Completing the square for LiHeH₄⁸⁺ as a square umbrella

Nucleus 1 (charge 2) is at (0,0,0); nuclei 2–5 (charge 1) are at height z = −0.4, 0.56 from the z axis, at azimuths 0°, 90°, 180° and 270°; nucleus 6 (charge 3) is at (0,0,0.96). They are held fixed. An electron in ℝ³, at distances r₁, …, r₆ from them, has H = −½Δ − 2/r₁ − 1/r₂ − 1/r₃ − 1/r₄ − 1/r₅ − 3/r₆ in atomic units. We bound its ground energy E from below by an inequality that holds point by point.

Bounds are rounded outwards (lower ones down, upper ones up). Gaps, and the percentages of them closed, come from the printed numbers.

For any real vector field F, ‖∇ψ + Fψ‖² ≥ 0 shows that E is at least the infimum of W = V + ½div F − ½|F|², V being H's potential. With unit vectors uᵢ pointing away from the nuclei, div uᵢ = 2/rᵢ. So F = 2u₁ + u₂ + u₃ + u₄ + u₅ + 3u₆ cancels V exactly, but reaches |F| = 9 far away and proves only E ≥ −40.5.

The point group C₄v makes the sites within {2–5} equivalent. The distances are
site | to 1 | to 2 | to 3 | to 4 | to 5 | to 6
1 | 0 | 0.688 | 0.688 | 0.688 | 0.688 | 0.96
2 | 0.688 | 0 | 0.792 | 1.12 | 0.792 | 1.47
6 | 0.96 | 1.47 | 1.47 | 1.47 | 1.47 | 0

Keep those cusps but let F = Σ fᵢuᵢ weaken with tᵢ = rᵢ/(rᵢ + 0.8). Then V + ½div F = Σ [(fᵢ − Zᵢ)/rᵢ + ½uᵢ·∇fᵢ], Zᵢ being the charges. Tuning the coefficients, and then searching among round ones nearby, gives
f₁ = 2 + 0.5t₁ − t₁² + 0.5t₁(t₂+t₃+t₄+t₅) + 3.5t₁t₆,
f₂ = 1 − 2.5t₂ − 3.5t₂² + 1.5t₂t₁ + t₂(t₃+t₅) + t₂t₆,
f₆ = 3 − 4t₆ − 7.5t₆² + 3t₆t₁ + t₆(t₂+t₃+t₄+t₅),
and the others by symmetry. Far away every t is 1, so Σ fᵢ = 7 + 4×(−0.5) + (−1.5) = 3.5 and W = −6.125. At some nearer points, in floating point, with W from the two rounded columns before it:
point | all tᵢ | all fᵢ | V + ½div F | ½F² | W
centroid | 0.12 0.44 0.44 0.44 0.44 0.57 | 2.38 −0.07 −0.07 −0.07 −0.07 −0.52 | −9.093 | 1.964 | −11.057
midway 1–2 | 0.30 0.30 0.45 0.52 0.45 0.60 | 2.95 0.52 0.004 −0.23 0.004 −0.51 | −8.619 | 1.810 | −10.429
midway 2–3 | 0.41 0.33 0.33 0.53 0.53 0.64 | 3.31 0.49 0.49 −0.17 −0.17 −0.73 | −7.588 | 3.029 | −10.617
midway 1–6 | 0.38 0.57 0.57 0.57 0.57 0.38 | 2.96 −0.36 −0.36 −0.36 −0.36 1.72 | −9.013 | 0.0001 | −9.013
midway 2–4 | 0.33 0.41 0.41 0.41 0.41 0.63 | 3.06 0.18 0.18 0.18 0.18 −0.83 | −8.471 | 2.508 | −10.979
At a nucleus W stays finite, but can depend on the direction of approach: −10.98 ± 0.22 at 1, −9.13 ± 1.49 at 2 and −8.59 ± 2.62 at 6. The lowest value that a search finds is −11.213, at the distances 0.38, 0.98, 0.59, 0.59, 0.98, 1.0 from the nuclei. Points prove nothing between them, so interval arithmetic covers space, up to symmetry, with about 50000 boxes, and proves W ≥ −11.22 in all of them and beyond. Hence E ≥ −11.22.

W is concave in the coefficients, so tuning them is a convex problem. The proved floors below come from unrounded coefficients, tuned with a penalty on their size and a margin far away to spare boxes; the last column is the optimum without those, on sample points and uncertified. If ten million boxes give no proof, the penalty is raised, and the table counts only the last try. Gaps are measured from the top of −10.6169 ≤ E ≤ −10.6070, which 16 Sturmian shells give in 3.2 s.
terms in fᵢ | coefficients | E ≥ | gap/(−E) | boxes | time | optimum
tᵢ | 3 | −16.1 | 52% | 2000 | 0.3 s | −16.0
up to tᵢ² | 6 | −12.2 | 15% | 50000 | 0.3 s | −12.1
up to tᵢ⁴ | 12 | −11.8 | 11% | 300000 | 1.0 s | −11.7
up to tᵢ², tᵢtⱼ | 14 | −11.02 | 3.9% | 1000000 | 4.6 s | −11.00
up to tᵢ³, tᵢtⱼ | 17 | −10.85 | 2.3% | 900000 | 4.8 s | −10.84
up to tᵢ⁴, tᵢtⱼ, tᵢ²tⱼ, tᵢtⱼ² | 36 | −10.694 | 0.82% | 7000000 | 29 s | −10.650

From the optimum −12.1, two more powers of tᵢ close 27% of the gap, and the products tᵢtⱼ instead close 74%. Leaving out one product and its symmetric partners lowers the optimum −11.00 to −11.20 for t₁t₆ (0.96 apart) and −11.09 for t₁t₂ (0.688 apart), but widens the fourth row's optimal gap by under a fifth for t₂t₃ (0.792 apart), t₂t₄ (1.12 apart) or t₂t₆ (1.47 apart).